Order of two Bloch levels at Γ in a tetragonal lattice with space group P4̄n2

A particle in the infinite continuum has H = −∇² + V, with

V = −0.3 C₁ + 0.4 C₂ − 0.5 C₃
C₁ = cos x cos z + cos y cos z
C₂ = cos x sin z − cos y sin z
C₃ = sin x sin y sin z

The coordinates are the phases bᵢ·r of the cell's reciprocal basis, so ∇² = ∂x² + ∂y² + 0.75∂z², with energies in units of ħ²b₁²/2m. Reciprocal vectors G = (h, j, l) have integer entries, and |G|² = h² + j² + 0.75l².

At Bloch vector k = (0, 0, 0), sector A is odd under (x, y, z) → (−x + π, y + π, z + π) and (−y, x, −z). Sector B is odd under (−x + π, y + π, z + π) and (−y + π, −x + π, −z + π). Bound their lowest levels, E_A and E_B, and Δ = E_B − E_A.

Bounds are rounded outwards (lower ones down, upper ones up). Percentages and bounds on Δ come from the printed numbers.

Term by term V ≥ −(0.3×2 + 0.4×2 + 0.5×1) = −1.9, and subdividing the cell proves V ≥ v = −0.821.

Sector A has symmetrized waves of kinetic energy 0.75, 1, 2, …, of which ten are needed.

function | kinetic energy t | mean square
f₁ = sin z | 0.75 | 1/2
f₂ = cos x − cos y | 1 | 1
f₃ = sin x sin y | 2 | 1/4
f₄ = cos x cos y sin z | 2.75 | 1/8
f₅ = cos x cos 2z − cos y cos 2z | 4 | 1/2
f₆ = cos x sin 2z + cos y sin 2z | 4 | 1/2
f₇ = cos 2x cos z − cos 2y cos z | 4.75 | 1/2
f₈ = cos 2x sin z + cos 2y sin z | 4.75 | 1/2
f₉ = sin x sin y cos 2z | 5 | 1/8
f₁₀ = sin 2x sin y sin z − sin x sin 2y sin z | 5.75 | 1/4

C₁f₁ = (1/2) f₆
C₂f₁ = (1/2) f₂ − (1/2) f₅
C₃f₁ = (1/2) f₃ − (1/2) f₉
Vf₁ = 0.2 f₂ − 0.25 f₃ − 0.2 f₅ − 0.15 f₆ + 0.25 f₉
C₁f₂ = (1/2) f₇
C₂f₂ = f₁ − 2 f₄ + (1/2) f₈
C₃f₂ = (1/2) f₁₀
Vf₂ = 0.4 f₁ − 0.8 f₄ − 0.15 f₇ + 0.2 f₈ − 0.25 f₁₀

So f₁ has energy θ = 0.75, and squared couplings (after normalization) w₂ = 0.2²×2 = 0.08, w₃ = 0.25²/2 = 0.03125, w₅ = 0.2² = 0.04, w₆ = 0.15² = 0.0225 and w₉ = 0.25²/4 = 0.015625. Orthogonal to f₁ and f₂, H ≥ t + v ≥ 2 − 0.821 = 1.179. So E = 0.493 is a lower bound if the Schur complement of H − E on f₁ and f₂ is nonnegative. Each other function lowers that by at most the product of its couplings over t + v − E, which leaves 1/2 × [[a, b], [b, c]], with
a = 0.257 − 0.03125/0.686 − 0.0625/2.686 − 0.015625/3.686 ≥ 0.1839
c = 1.014 − 0.16/1.436 − 0.0625/3.436 − 0.03125/4.436 ≥ 0.8773
b = 0.4
As a > 0 and ac ≥ b², E_A ≥ 0.493. From above, f₁ + u f₂ has energy (0.75 + 0.8 u + 2 u²)/(1 + 2 u²), and u = −0.46 gives E_A ≤ 0.566.

Sector B starts at t = 0.75, 1, 2.75, …, of which nine are needed.

function | t | mean square
g₁ = cos z | 0.75 | 1/2
g₂ = cos x + cos y | 1 | 1
g₃ = cos x cos y cos z | 2.75 | 1/8
g₄ = cos x cos 2z + cos y cos 2z | 4 | 1/2
g₅ = cos x sin 2z − cos y sin 2z | 4 | 1/2
g₆ = cos 2x cos z + cos 2y cos z | 4.75 | 1/2
g₇ = cos 2x sin z − cos 2y sin z | 4.75 | 1/2
g₈ = sin x sin y sin 2z | 5 | 1/8
g₉ = sin 2x sin y sin z + sin x sin 2y sin z | 5.75 | 1/4

C₁g₁ = (1/2) g₂ + (1/2) g₄
C₂g₁ = (1/2) g₅
C₃g₁ = (1/2) g₈
Vg₁ = −0.15 g₂ − 0.15 g₄ + 0.2 g₅ − 0.25 g₈
C₁g₂ = g₁ + 2 g₃ + (1/2) g₆
C₂g₂ = (1/2) g₇
C₃g₂ = (1/2) g₉
Vg₂ = −0.3 g₁ − 0.6 g₃ − 0.15 g₆ + 0.2 g₇ − 0.25 g₉

Here θ = 0.75, and w₂ = 0.15²×2 = 0.045, w₄ = 0.15² = 0.0225, w₅ = 0.2² = 0.04 and w₈ = 0.25²/4 = 0.015625. Keeping g₁ and g₂, with E = 0.595 below 2.75 − 0.821:
a = 0.155 − 0.0625/2.584 − 0.015625/3.584 ≥ 0.1264
c = 0.81 − 0.09/1.334 − 0.0625/3.334 − 0.03125/4.334 ≥ 0.7165
b = −0.3
As a > 0 and ac ≥ b², E_B ≥ 0.595. From above, g₁ + u g₂ has energy (0.75 − 0.6 u + 2 u²)/(1 + 2 u²), and u = 0.4 gives E_B ≤ 0.629.

So far 0.029 ≤ Δ ≤ 0.136, which already puts A lower. Now let P project on a sector's n functions of least kinetic energy, listed above or not. Ritz's upper bound ignores the rest. Schur's lower bound keeps the couplings to them, but lowers V to −0.821 among them. Aronszajn's lowers W = V + 0.821 ≥ 0 to WP(PWP)⁻¹PW, and also bounds the second level, which Temple's inequality needs.

sector | n | Ritz (upper) | Schur | Aronszajn | Temple | (upper − best lower)/splitting | time
A | 1 | 0.75 | 0.05 | 0.14 | −6.41 | 727% | 4 ms
A | 3 | 0.551 | 0.510 | 0.514 | 0.381 | 44% | 4 ms
A | 8 | 0.5251 | 0.5200 | 0.5201 | 0.4913 | 6.0% | 5 ms
A | 18 | 0.520778 | 0.520752 | 0.520752 | 0.520352 | 0.031% | 5 ms
A | 40 | 0.52075385 | 0.52075380 | 0.52075380 | 0.52075286 | 6.0×10⁻⁵% | 7 ms
B | 1 | 0.75 | 0.10 | 0.15 | −2.02 | 715% | 4 ms
B | 3 | 0.624 | 0.599 | 0.600 | 0.473 | 29% | 4 ms
B | 7 | 0.6081 | 0.6039 | 0.6040 | 0.5759 | 4.9% | 4 ms
B | 16 | 0.604645 | 0.604622 | 0.604622 | 0.604194 | 0.027% | 5 ms
B | 36 | 0.60462439 | 0.60462432 | 0.60462432 | 0.60462232 | 8.3×10⁻⁵% | 7 ms

Hence 0.08387047 ≤ Δ ≤ 0.08387059, and A is lower. Among all the levels at this k (uncertified), E_A is band 2 and E_B is band 3.

First-order perturbation theory gives Δ = 0, missing the splitting. Second order gives 0.75 − 0.08/0.25 − 0.03125/1.25 − 0.0625/3.25 − 0.015625/4.25 ≈ 0.382 for A, which is provably too low, by about 165% of |Δ|. For B it gives 0.75 − 0.045/0.25 − 0.0625/3.25 − 0.015625/4.25 ≈ 0.547, which is provably too low, by about 69% of |Δ|.

Against E_A ≈ 0.520754, at n = 8 the Ritz value, 0.525010, is 0.004256 too high and the Schur bound, 0.520014, is 0.000740 too low. The omitted part of the state has mean kinetic energy 5.3 and mean potential −0.14 (uncertified), where the bound assumes −0.821. Giving every omitted function the least of their kinetic energies, 5, makes the Schur bound 0.519494, which multiplies its error by 1.7. Using the floor −1.9 instead makes the Schur bound 0.518137, which multiplies its error by 3.5.